Temple and Schur bounds for Mn₃ as a triangle

All 3 sites are Mn³⁺ (s = 2). H = Σ J Sᵢ·Sⱼ over 3 bonds (model values, cm⁻¹):
J = 14 on 1–3
J = 12 on 2–3
J = 8 on 1–2
Bound E(S), the lowest energy of total spin S, and find the ground state's spin.

Bounds are rounded outwards (lower ones down, upper ones up), and the terms of Schur's sum are rounded up. Errors and differences come from the printed numbers.

With S(…) summing spins, H is H₀ = 8 S₁·S₂ + 12 S(1,2)·S₃ plus V = 2 S₁·S₃. If S(1,2) has spin a, H₀ has Kambe's levels ε = −2 a(a+1) + 6 S(S+1) − 84. Also 2 S₁·S₃ ≥ −2×2×(2 + 1) = −12.

By Weyl, a sector's nth level is at least its nth ε − 12; ρ is this bound for n = 2. Its first Kambe state has ⟨H⟩ = η ≥ E, where each bond of V adds J × projection factors × the dot product of the groups it joins. V's squared elements w to other states follow from 6j symbols, and only nonzero ones are listed. Temple gives E ≥ η − Σw/(ρ − η) if η < ρ. The Schur complement gives E ≥ L if L < ρ and Σ w/(ε − 12 − L) ≤ η − L.

S = 1, 3 multiplets: a = 3 at ε = −96, 2 at −84, 1 at −76.
  η = −96 + 2×(1/2)×(−8) = −104, and ρ = −96.
  To a = 2 at −84: w = 2²×8/5 = 6.4
  Temple: E ≥ −104 − 6.4/8 ≥ −104.800.
  Schur: L = −104.733 works, as 6.4/8.733 ≤ 0.7329 ≤ 0.733.

S = 0, 1 multiplet: a = 2 at ε = −96.
  η = −96 + 2×(1/2)×(−6) = −102, which is E.

Diagonalization certifies −104.4286 ≤ E(1) ≤ −104.4285. Errors from that upper end, relative to η − E ≈ −104 + 104.4285 = 0.4285, with Schur and Ritz keeping the lowest Kambe states exactly:
  Weyl: ≥ −108 (833%)
  Temple: ≥ −104.800 (87%)
  1 state: ≥ −104.733 (71%), ≤ −104 (100%)
  2 states: ≥ −104.4363 (1.8%), ≤ −104.415 (3.2%)
Second-order perturbation theory, −104 − 6.4/12 ≈ −104.533, is too low by 24% of η − E.

For other spins Weyl gives E(2) ≥ −100 from a = 4, E(3) ≥ −64 from a = 4, E(4) ≥ −16 from a = 4, and no less for the rest. So S = 1 is lowest, by between −102 + 104.4285 = 2.4285 and −102 + 104.4286 = 2.4286 cm⁻¹.